How much charge puts FBe¹²⁺'s 1sσ level at −72?

An electron in ℝ³ has H = −½Δ − λ(9/r_A + 4/r_B) in atomic units, with A and B fixed 0.25 apart. 1sσ is the lowest level with axial angular momentum 0. We enclose the coupling λ at which its energy is −72.

Bounds are rounded outwards (lower ones down, upper ones up), and the denominator ⟨P·WP⟩ is rounded down. Gaps come from the printed bounds.

Put ξ = (r_A+r_B)/0.25, η = (r_B−r_A)/0.25 and ψ = e^(−1.5ξ)P(ξ,η). Times 2r_Ar_B, the equation becomes LP = λWP, with W = 3.25ξ + 1.25η ≥ 2 and
LP = −(ξ²−1)(P_ξξ − 3P_ξ) − 2ξ(P_ξ − 1.5P) − (1−η²)(P_ηη − 2.25P) + 2ηP_η.
L is symmetric for the weight e^(−3ξ), under which ξ and η are independent, with ⟨ξ⟩ = 4/3, ⟨ξ²⟩ = 17/9, ⟨ξ³⟩ = 26/9, ⟨ξ⁴⟩ = 131/27, ⟨η²⟩ = 1/3, ⟨η⁴⟩ = 1/5, ⟨η⁶⟩ = 1/7, ⟨η⁸⟩ = 1/9 and ⟨η¹⁰⟩ = 1/11.

λ is the lowest eigenvalue of this problem, and Temple's bound needs a floor ρ under the second. The values of 1/λ are the eigenvalues of the attraction relative to −½Δ + 72. For one charge Z they are (1/12)Z times 1 (once), 1/2, 1/3, …, from hydrogen's levels at m = 0. By Weyl's inequality, the sum's second is at most A's second plus B's first. So 1/λ₂ ≤ (3/4)(1/2) + (1/3)(1), and ρ = 24/17 will do. Adding the two top ones already gives λ ≥ 12/13.

L acts as
L(1) = 2.25 + 3ξ − 2.25η²,
L(η) = 4.25η + 3ξη − 2.25η³,
L(η²) = −2 + 8.25η² + 3ξη² − 2.25η⁴,
L(η³) = −6η + 14.25η³ + 3ξη³ − 2.25η⁵,
L(ξ) = −3 + 0.25ξ + 6ξ² − 2.25ξη²,
so P = 7 + ξ + 7η + 5η² + 2η³ has LP = 2.75 + 21.25ξ + 17.75η + 6ξ² + 21ξη + 25.5η² + 12.75ξη² + 12.75η³ + 6ξη³ − 11.25η⁴ − 4.5η⁵ and WP = 22.75ξ + 8.75η + 3.25ξ² + 24ξη + 8.75η² + 16.25ξη² + 6.25η³ + 6.5ξη³ + 2.5η⁴.
Then ⟨P·LP⟩/⟨P·WP⟩ ≈ 717.521/626.443, the mean, is between 1.1453 and 1.1454, so λ ≤ 1.1454. The residual f = LP − 1.15WP is
2.75 − 4.9125ξ + 7.6875η + 2.2625ξ² − 6.6ξη + 15.4375η² − 5.9375ξη² + 5.5625η³ − 1.475ξη³ − 14.125η⁴ − 4.5η⁵.
Averaged over η, f² is about 55.476 − 118.84ξ + 92.299ξ² − 31.185ξ³ + 5.1189ξ⁴, and its exact coefficients give ⟨f²⟩ ≤ 6.12. The variance is at most ⟨f²/W⟩/⟨P·WP⟩, and W ≥ 2 puts that under 6.12/(2×626.443) ≤ 0.00489. Temple's bound, mean − variance/(ρ − mean), is λ ≥ 1.1453 − 0.00489/(24/17 − 1.1454) ≥ 1.126.

Goerisch's device recovers what W ≥ 2 wastes: for any polynomial w, ⟨f²/W⟩ ≤ 2⟨fw⟩ − ⟨Ww²⟩ + ⟨(f−Ww)²⟩/2. From 3.06 at w = 0, the best w of degrees (0,1) in ξ and η gives 2.42 (λ ≥ 1.1307), (1,2) gives 1.55 (λ ≥ 1.1360), (1,4) gives 1.24 (λ ≥ 1.1378), (2,6) gives 1.14 (λ ≥ 1.1384) and (4,8) gives 1.12 (λ ≥ 1.1385).

At w = 0, dropping any term but the 7 from 7 + ξ + 7η + 5η² + 2η³ leaves [0.71, 1.22] without 7η, [0.74, 1.18] without 5η², [1.088, 1.150] without 2η³ and [1.116, 1.147] without ξ.

Lehmann's method maximizes Temple's bound over all P of given degrees in ξ and η, still with ρ = 24/17. The small w has the same degrees as P, and the large w, which the gap refers to, one more in ξ and two more in η. Each row raises whichever degree turns out to help more.
degrees | λ ≥ (small w) | λ ≥ (large w) | λ ≤ | gap/λ | time
(0,0) | 0.190 | 0.747 | 1.270 | 46% | 2 ms
(0,1) | 0.802 | 0.988 | 1.177 | 17% | 3 ms
(0,2) | 1.085 | 1.116 | 1.149 | 2.9% | 5 ms
(0,3) | 1.121 | 1.135 | 1.146 | 0.96% | 7 ms
(1,3) | 1.1396 | 1.1418 | 1.1443 | 0.22% | 20 ms
(1,4) | 1.14325 | 1.14373 | 1.14412 | 0.034% | 30 ms
(2,4) | 1.14388 | 1.14398 | 1.14409 | 0.0096% | 50 ms
(2,5) | 1.144028 | 1.144062 | 1.144087 | 0.0022% | 80 ms
(3,5) | 1.1440755 | 1.1440809 | 1.1440858 | 0.00043% | 0.1 s

By scaling, charges 9 and 4 at the distance 0.25λ have the energy (−72)/λ². By the virial theorem, distance times energy falls as they part, so FBe¹²⁺ at 0.25 has 1sσ above (−72)/1.14408 ≥ −62.94.